A moment bootstrap for the t–J model on a chain with pentagons and five sites per cell at n = 2/5

Spin-½ electrons move on an infinite one-dimensional lattice with sites A, B, C, D and E in each cell, and the operators c are projected so that no site is doubly occupied. Each cell's bonds, with the far end's cell offset in brackets, are of four types:
  α: A–B
  β: A–C, A–D
  γ: A–E, E–A(1)
  δ: B–B(1)
Coordination numbers are 5 for A, 3 for B, 1 for C and D, and 2 for E.

  H = Σ_bonds [−t T_ij + J(S_i·S_j − (1/4) n_i n_j)],

with T_ij = Σ_σ (c†_iσ c_jσ + h.c.), n_i = n_i↑ + n_i↓ and S_i the spin at i. Here t = −1 and J = 0.4. There are n = 2/5 electrons per site, or 2 per cell, and e is the ground-state energy per site. Which families of operators raise the lower bound on e most?

Bounds on e are rounded outwards (lower ones down, upper ones up). Gaps and percentages come from the rounded bounds.

For any operators O_a, the matrix ⟨O_a† O_b⟩ is positive semidefinite. The expectation values (moments) of a ground state averaged over the symmetries of H obey this. So the least energy of all symmetric moments that do, and that have the given density, is a lower bound, which a sum of squares certifies. Sites are named by position, so B1 is site B of cell 1. The equations of motion
  [c↑(A1), H] = [c↑(E0) + c↑(B1) + c↑(C1) + c↑(D1) + c↑(E1)] − 0.1 [n(E0) + n(B1) + n(C1) + n(D1) + n(E1)] c↑(A1) + 0.2([S(E0) + S(B1) + S(C1) + S(D1) + S(E1)]·σ c(A1))↑ − 0.5 n(A1) [c↑(E0) + c↑(B1) + c↑(C1) + c↑(D1) + c↑(E1)] + (S(A1)·σ [c(E0) + c(B1) + c(C1) + c(D1) + c(E1)])↑,
  [c↑(B1), H] = [c↑(B0) + c↑(A1) + c↑(B2)] − 0.1 [n(B0) + n(A1) + n(B2)] c↑(B1) + 0.2([S(B0) + S(A1) + S(B2)]·σ c(B1))↑ − 0.5 n(B1) [c↑(B0) + c↑(A1) + c↑(B2)] + (S(B1)·σ [c(B0) + c(A1) + c(B2)])↑,
  [c↑(C0), H] = c↑(A0) − 0.1 n(A0) c↑(C0) + 0.2(S(A0)·σ c(C0))↑ − 0.5 n(C0) c↑(A0) + (S(C0)·σ c(A0))↑
suggest which O to try, with σ the Pauli matrices.

Positive density matrices on single bonds, kept throughout, give e ≥ −1.0893. At that optimum the amplitudes g = ⟨c†_i↑ c_j↑⟩ around site A have Σg² = 0.233² + 2 × 0.193² + 2 × 0.247² ≈ 0.251, above Pauli's limit ⟨n↑⟩(1 − ⟨n↑⟩) = 0.289 × 0.711 ≈ 0.205. Operators are taken from windows: those of radius 0 to 3, counted in bonds, around the site B0 hold 1, 4, 12 and 22 sites. Taking as O every c_i and c†_i in the largest window gives −0.8715. That optimum has Σg² = 0.1145² + 2 × 0.1843² + 2 × 0.1651² ≈ 0.136. The site is empty, spin up or spin down with probabilities 0.347, 0.3265 and 0.3265, and Cauchy–Schwarz limits Σg² to 0.347 × 0.3265 ≈ 0.113, so no state has these moments. With windows of radius 0, 1, 2 and 3 this bound is −1.0893, −1.0639, −0.8832 and −0.8715.

Upper bounds come from trial states. Uncorrelated sites, filled at random, have energy −0.0192. A Fermi sea with one fixed spin direction on each site (a net spin of 0.20 per site) gives e ≤ −0.5525. Matrix-product states of bond dimension 16, 40 and 100 give e ≤ −0.6634, −0.6713 and −0.6724. A gap is the distance from a lower bound to −0.6724, relative to the energy −0.0192 + 0.6724 = 0.6532 gained over the uncorrelated sites.

Each round now tries every remaining family and keeps the best. One-site operators fill the window of radius 3, and the others that of radius 2, which has 13 bonds. Here a pair i, j is a bond; a triple i, j, k is any three connected sites; l is two bonds from i; ñ_i = n_i − 2/3. Adjoints and all spin components are included. The 5-site ρ is the density matrix of the sites A0 B0 C0 E0 B1. A ground state also has ⟨[H, O]⟩ = 0, which is tried for number-conserving O of low degree whose equation needs no new moments. Trials above a size limit were skipped. Each entry is the rise of the rounded lower bound, in percent of the distance 0.1991 from −0.8715 to the upper bound, and 0 stands for anything under 0.05.
family | new moments at first | round 1 | round 2 | round 3 | round 4
{n_i, S_i, c†_i c_j} | 298 | 59.0 | 0.6 | 0 | not tried
c_i c_j | 56 | 0.8 | 0 | 0 | 0
ñ_i c_j | 206 | 53.3 | 1.6 | kept | kept
S_i c_j | 289 | 87.8 | kept | kept | kept
S_i S_j | 76 | 0 | 0 | 0 | not tried
c_i c_j c_k | 568 | 0 | 0 | 0.2 | not tried
c_i c_l | 185 | 0 | 0 | 0 | not tried
ñ_i c_l | 457 | 1.8 | 0.9 | 1.2 | kept
S_i S_l | 216 | 0 | 0 | 0 | not tried
5-site ρ | 578 | 35.9 | 0.4 | 0.2 | not tried
⟨[H, O]⟩ = 0 | 0 | no equations | no equations | 0.4 | 0.3
Most of what {n_i, S_i, c†_i c_j} offered in round 1 is also supplied by S_i c_j. Most of what ñ_i c_j offered in round 1 is also supplied by S_i c_j.

In the ladder each row adds to those above it. The last columns are some uncertified means at one optimum. Sums and limits use their unrounded values.
added | moments | largest matrix | seconds for this solve alone | lower bound | gap | T_ij on α | S_i·S_j on α | T_ij on β | T_ij on γ | T_ij on δ | Σg² | its Cauchy–Schwarz limit
bonds only | 16 | 2 | <0.1 | −1.0893 | 64% | −0.934 | −0.046 | −0.773 | −0.988 | −0.967 | 0.251 | 0.122
c_i | 57 | 22 | <0.1 | −0.8715 | 30% | −0.458 | −0.266 | −0.737 | −0.661 | −0.781 | 0.136 | 0.113
S_i c_j | 346 | 48 | 0.2 | −0.6967 | 3.7% | −0.423 | −0.102 | −0.583 | −0.514 | −0.605 | 0.087 | 0.125
ñ_i c_j | 696 | 74 | 0.7 | −0.6935 | 3.2% | −0.432 | −0.093 | −0.573 | −0.515 | −0.601 | 0.086 | 0.125
ñ_i c_l | 1554 | 120 | 4 | −0.6911 | 2.9% | −0.435 | −0.086 | −0.568 | −0.517 | −0.598 | 0.086 | 0.124
⟨[H, O]⟩ = 0 | 1554 | 120 | 4 | −0.6906 | 2.8% | −0.428 | −0.080 | −0.569 | −0.519 | −0.598 | 0.086 | 0.124

From the bound −0.6906 after round 4, leaving out c_i costs 0.1343; S_i c_j costs 0.0604; ñ_i c_j costs 0.0041; ñ_i c_l costs 0.0021; ⟨[H, O]⟩ = 0 costs 0.0005.

The gap 0.0182 of the best bound splits among the terms of H by the difference of their uncertified means:
term | coefficient per site | mean in the bound | in the best trial state | part of the gap
T_ij on α bonds | 0.2 | −0.4284 | −0.4530 | −0.0049
T_ij on β bonds | 0.4 | −0.5688 | −0.5721 | −0.0013
S_i·S_j on β bonds | 0.16 | −0.0596 | −0.0689 | −0.0015
n_i n_j on β bonds | −0.04 | 0.0840 | 0.0951 | −0.0004
T_ij on γ bonds | 0.4 | −0.5187 | −0.4943 | 0.0098
S_i·S_j on γ bonds | 0.16 | −0.0759 | −0.0633 | 0.0020
n_i n_j on γ bonds | −0.04 | 0.1868 | 0.1777 | 0.0004
T_ij on δ bonds | 0.2 | −0.5976 | −0.5281 | 0.0139
S_i·S_j on δ bonds | 0.08 | −0.0436 | −0.0359 | 0.0006
Three smaller terms, not listed, make up −0.0004.

Result: −0.6906 ≤ e ≤ −0.6724, a gap of 2.8%. The best mean-field energy found, −0.5525, is too high by 0.1199 to 0.1381.